Relaxation rate of a kinetically constrained three-state chain

In equilibrium the sites of an infinite chain independently hold 0, 1 or 2, with probabilities 1/4, 1/2 and 1/4. Site i is redrawn at rate 1 in the surroundings 0·0, 0·1, 0·2, 2·1, 2·2 and at rate 2 in the surroundings 1·1, 1·2 (the dot is site i), and is frozen otherwise. Bound the generator's gap Δ.

All bounds are rounded outwards (lower ones down, upper ones up). The percentage width comes from the printed bounds, as does the percentage after “at least”, which is rounded down.

Minus the generator is H = Σhᵢ, where hᵢ = g(1 − average over site i), and the rate g depends on the context, which is written with a dot for that site. A site with 1 on its right is always mobile, so that string can spread to free any site, and only constants are invariant.

On 2 free sites (in parentheses) between fixed ones, the slowest blocks of H are
0(00,01,02,10,11,12,20,21,22)0: [[6,−2,−1,−2,0,0,−1,0,0], [−1,5,−1,0,−2,0,0,−1,0], [−1,−2,6,0,0,−2,0,0,−1], [−1,0,0,2,0,0,−1,0,0], [0,−1,0,0,2,0,0,−1,0], [0,0,−1,0,0,2,0,0,−1], [−1,0,0,−2,0,0,3,0,0], [0,−1,0,0,−2,0,0,3,0], [0,0,−1,0,0,−2,0,0,3]]/4, characteristic polynomial x(x − 1)⁴(4x² − 8x + 1)², eigenvalues 0, (2 − √3)/2 (×2), 1 (×4), (2 + √3)/2 (×2)
2(00,01,02,11,12,21,22)0: [[3,−2,−1,0,0,0,0], [−1,5,−1,−2,0,−1,0], [−1,−2,6,0,−2,0,−1], [0,−1,0,2,0,−1,0], [0,0,−1,0,2,0,−1], [0,−1,0,−2,0,3,0], [0,0,−1,0,−2,0,3]]/4, characteristic polynomial x(x − 1)²(16x² − 32x + 13)(4x² − 8x + 1), eigenvalues 0, (2 − √3)/2, (4 − √3)/4, 1 (×2), (4 + √3)/4, …

A short certificate, checked exactly, is M = 0.36{h₁,h₂} + 0.46{h₂,h₃} + 0.18{h₃,h₄} + 0.45{h₁,h₃} + 0.55{h₂,h₄} + {h₁,h₄} + ΣᵢΣ_P aᵢ(P) g(P) Pᵢ ≥ 0, where h = Σg(P) P, with one projector P for each context:
context | g | a₁, a₂, a₃, a₄ | g − Σa
0·0 | 1 | −0.03, 0.05, 0.48, 0.13 | 0.37
0·1 | 1 | 0.03, 0.25, 0.28, 0.07 | 0.37
0·2 | 1 | −0.02, 0.3, 0.29, 0.06 | 0.37
1·1 | 2 | 0.35, 0.77, 0.37, 0.14 | 0.37
1·2 | 2 | 0.3, 0.75, 0.4, 0.18 | 0.37
2·1 | 1 | 0.18, 0.33, 0.15, −0.03 | 0.37
2·2 | 1 | 0.15, 0.32, 0.17, −0.01 | 0.37
The anticommutators have total weight 1 at each distance up to 3, as in H², and farther terms commute and have products ≥ 0. So the translates of M add up to at most H² − 0.37H, and Δ ≥ 0.37.

Upper bounds. A test function Σₓe^(ikx)uₓ gives Δ ≤ f/S, its Dirichlet form over its variance, per site. Below, [w] is 1 where the string w occurs and 0 elsewhere. For u = [20] at k = π, f sums probability × rate × |change|² over one direction of each move that contributes: 0(2→0)0 1/64 × 1/4 × 1; 0(2→1)0 1/64 × 1/2 × 1; 2(1→0)1 1/16 × 1/4 × 1; 2(1→0)2 1/32 × 1/4 × 1; 2(2→0)1 1/32 × 1/4 × 1; 2(2→0)2 1/64 × 1/4 × 1. S is the Fourier sum of the covariances at all distances. The best few distinct bounds from each length of string, with k the best multiple of π/2 or π/3 for each u:
u | mean | covariance at distance 0, 1, … | k | S | f | Δ ≤
[0] | 1/4 | 3/16 | 0 | 3/16 | 57/256 | 19/16
[00] | 1/16 | 15/256, 3/256 | 0 | 21/256 | 21/256 | 1
[20] | 1/16 | 15/256, −1/256 | π | 17/256 | 3/64 | 12/17
[100] | 1/32 | 31/1024, −1/1024, −1/1024 | π | 31/1024 | 13/512 | 26/31
[200] | 1/64 | 63/4096, −1/4096, −1/4096 | π | 63/4096 | 29/2048 | 58/63
Optimizing u on 1, 2, 3, 4, 5 sites (2, 6, 18, 54, 162 parameters, 0.2 s) gives Δ ≤ 19/16, 0.567, 0.440, 0.4311, 0.4306 at k = 0, π, π, π, π.

Lower bounds. Let εₘ be the least nonzero level of m consecutive terms with the worst fixed boundary. Terms more than 1 apart commute, so their products are ≥ 0, and ‖h‖ ≤ 2. Squaring the block and adding its translates, as Knabe did, then gives Δ ≥ (mεₘ − 2)/(m − 1), which no length below makes positive. More flexibly, a semidefinite program makes Σᵢⱼhᵢhⱼ/(m − |i − j|) − γΣhᵢ/m + Y⊗1 − 1⊗Y ≥ 0 on the block, where Y acts on the excited states of m − 1 terms, within each class of strings that they connect. Over all translates Y cancels and only distant products are missing, so H² ≥ γH and Δ ≥ γ.
m | largest matrix | εₘ ≥ | that boundary | unknowns in Y | γ | seconds
2 | 9 | 0.1339 | 0…0 | 21 | fails (≈ −0.63) | 0.03
3 | 27 | 0.0295 | 2…0 | 294 | 0.245 | 0.2
4 | 81 | 0.0337 | 2…0 | 3159 | 0.4292 | 8
5 | 243 | 0.0341 | 2…0 | – | not run | 0.2

What mattered at m = 3. Each version of that inequality is limited by a worst block state (uncertified), whose products at distance 0, 1, … add up to about the best γ, in units of its energy. With Y = 0 it has 8, 52, 40% of its energy on successive terms, whereas Y forces equal shares.
version | % of its energy in the leading contexts | products by distance | γ
Y = 0 | 0·0: 78, 0·1: 9, 1·1: 5, 0·2: 5, the rest: 3 | 1.079, −1.565, ≈0 | none
no products beyond distance 1 | 0·0: 97, 0·1: 1, 0·2: 1, the rest: 1 | 1.004, −1.563 | none
full | 0·0: 55, 0·1: 16, 1·1: 8, 2·1: 7, the rest: 14 | 1.108, −1.088, 0.226 | 0.245

So 0.4292 ≤ Δ ≤ 0.4306, a width of 0.33% of the upper bound. The level ε₅ ≤ 0.0342, with ≈0, 1, 13, 53, 33% of its energy on successive terms, lies at least 92% below Δ: the ends put it inside the bulk gap.